Lowest level of a quantum-well structure with 250 meV barriers

In this cross-section the outer rectangles reach to infinity. The inner columns are 6, 6 and 3 nm wide, and the inner rows, from the top, 4 and 8 nm high.

  1    2   [3]  [4]   5
  6   [7]  [8]  [9]  10
[11] [12] [13]  14   15
 16   17  [18] [19]  20

Brackets mark the well material, with V = 0 and effective mass m = 0.045. Elsewhere V = 250 meV and m = 0.08. Bound the lowest level E of −∇·c∇ + V in the plane, where c = (38.1/m) meV·nm², and its binding energy below the continuum of the quantum wells. Then bound the probabilities of some well-occupied rectangles.

Bounds, including those on the binding energy and probabilities, are rounded outwards (lower ones down, upper ones up). Gaps, binding energies and the probabilities' ranges come from the printed bounds.

In meV and nm, c = 846.7 in the well and 476.3 outside. Motion along any one column or row costs at least that line's one-dimensional lowest level ε.

line | well widths | ε ≥
column 1, 6, 11, 16 | 8 nm | 50.6
column 2, 7, 12, 17 | 12 nm | 29.3
column 3, 8, 13, 18 | unbounded | 0
column 4, 9, 14, 19 | unbounded and unbounded | 0
column 5, 10, 15, 20 | no well | 250
row 1, 2, 3, 4, 5 | 9 nm | 43.5
row 6, 7, 8, 9, 10 | 15 nm | 21.1
row 11, 12, 13, 14, 15 | unbounded | 0
row 16, 17, 18, 19, 20 | 9 nm | 43.5

The outermost lines put the continuum's edge between 43.590 and 43.591. With ε as the potential along the other axis, and the smaller c throughout, the adiabatic bound is E ≥ 21.0 by columns and 17.2 by rows. Hard walls around a 9 nm strip give E ≤ 846.7×π²/81 ≤ 103.2, too high to show binding.

Hersch's method gives each shared border its own number p, and adds p∫ψ² over that border to the energy on one side and −p∫ψ² on the other, which changes nothing in total. Each rectangle then separates into intervals with these Robin coefficients at their ends (c∂ψ/∂n + pψ = 0), and E is at least the lowest rectangle's level. The table gives each interval's two coefficients and its ground state, with rounded constants and coordinates measured within the rectangle, and adds up the exact levels, each rounded down.

rectangle | x ends: ground state | y ends: ground state | level ≥
1 | (open, −135): exp(0.283x) | (−285, open): exp(−0.598y) | 250 − 38.3 − 170.6 = 41.1
2 | (135, −240): cosh(0.505x + 0.64) | (−210, open): exp(−0.441y) | 250 − 121.3 − 92.6 = 36.1
3 | (240, 80): cos(0.220x − 0.91) | (−65, open): exp(−0.0768y) | 40.8 − 5.0 = 35.8
4 | (−80, 315): sin(0.211(3−x) + 0.52) | (−35, open): exp(−0.0413y) | 37.7 − 1.5 = 36.2
5 | (−315, open): exp(−0.661x) | (−20, open): exp(−0.0420y) | 250 − 208.4 − 0.9 = 40.7
6 | (open, −205): exp(0.430x) | (−245, 285): sinh(0.513(4−y) + 1.3) | 250 − 88.3 − 125.5 = 36.2
7 | (205, −20): sin(0.145x + 0.54) | (−60, 210): sin(0.147(4−y) + 0.53) | 17.7 + 18.2 = 35.9
8 | (20, 145): cos(0.161x − 0.15) | (0, 65): cos(0.132y) | 21.8 + 14.7 = 36.5
9 | (−145, 340): sin(0.0806(3−x) + 0.20) | (100, 35): cos(0.191y − 0.55) | 5.4 + 31.0 = 36.4
10 | (−340, open): exp(−0.714x) | (170, 20): cos(0.270y − 0.92) | 250 − 242.8 + 34.6 = 41.8
11 | (open, −95): exp(0.112x) | (315, 245): sin(0.236y + 0.57) | −10.7 + 47.2 = 36.5
12 | (95, −10): cos(0.113x − 0.78) | (225, 60): sin(0.173y + 0.58) | 10.8 + 25.3 = 36.1
13 | (10, 300): sin(0.190(6−x) + 0.49) | (55, 0): cos(0.0830(8−y)) | 30.5 + 5.8 = 36.3
14 | (−300, 265): cosh(0.632(3−x) + 1.4) | (5, −100): cosh(0.221y + 0.047) | 250 − 190.1 − 23.4 = 36.5
15 | (−265, open): exp(−0.556x) | (0, −170): cosh(0.359y) | 250 − 147.5 − 61.5 = 41.0
16 | (open, −10): exp(0.0210x) | (open, −315): exp(0.661y) | 250 − 0.3 − 208.4 = 41.3
17 | (10, −225): cosh(0.475x + 0.044) | (open, −225): exp(0.472y) | 250 − 107.7 − 106.3 = 36.0
18 | (225, 80): cos(0.216x − 0.89) | (open, −55): exp(0.0650y) | 39.6 − 3.6 = 36.0
19 | (−80, 315): sin(0.211(3−x) + 0.52) | (open, −5): exp(0.00591y) | 37.7 − 0.1 = 37.6
20 | (−315, open): exp(−0.661x) | (open, 0): 1 | 250 − 208.4 = 41.6

Hence E ≥ 35.8, set by rectangle 3. Subdividing tightens this. Each row below uses the optimal p on its grid for the lower bound, and Rayleigh–Ritz with piecewise biquadratic functions for the upper one. Those end in exponential tails.

parts per inner side | per open side | numbers p | lower | upper | gap/binding | time
1 | 1 | 31 | 36.36 | 44.94 | 194% | 10 ms
2 | 2 | 142 | 38.47 | 39.84 | 31% | 30 ms
4 | 4 | 604 | 38.99 | 39.20 | 4.8% | 80 ms
8 | 8 | 2488 | 39.121 | 39.171 | 1.1% | 0.4 s
16 | 17 | 10676 | 39.156 | 39.169 | 0.29% | 2.5 s

It binds by 4.421 to 4.435 meV (the table divides by the first), where the adiabatic bound allows 22.6 and the certificate 7.8.

Add a potential ±v where the ground state has probability P. As a trial state it gives E(±v) ≤ E ± vP, so with E ≤ 39.169, Hersch's lower bounds on E(+v) and E(−v) confine P.

place | v | E(+v) ≥ | E(−v) ≥ | proved range of P | best trial state
12 | 2 | 39.514 | 38.710 | 17.2% to 23.0% | 20.1%
13 | 5 | 40.035 | 38.114 | 17.3% to 21.1% | 19.2%
3 | 2 | 39.366 | 38.833 | 9.8% to 16.8% | 13.3%
8 | 5 | 39.620 | 38.585 | 9.0% to 11.7% | 10.3%
the barrier | 5 | 39.378 | 38.859 | 4.1% to 6.2% | 5.2%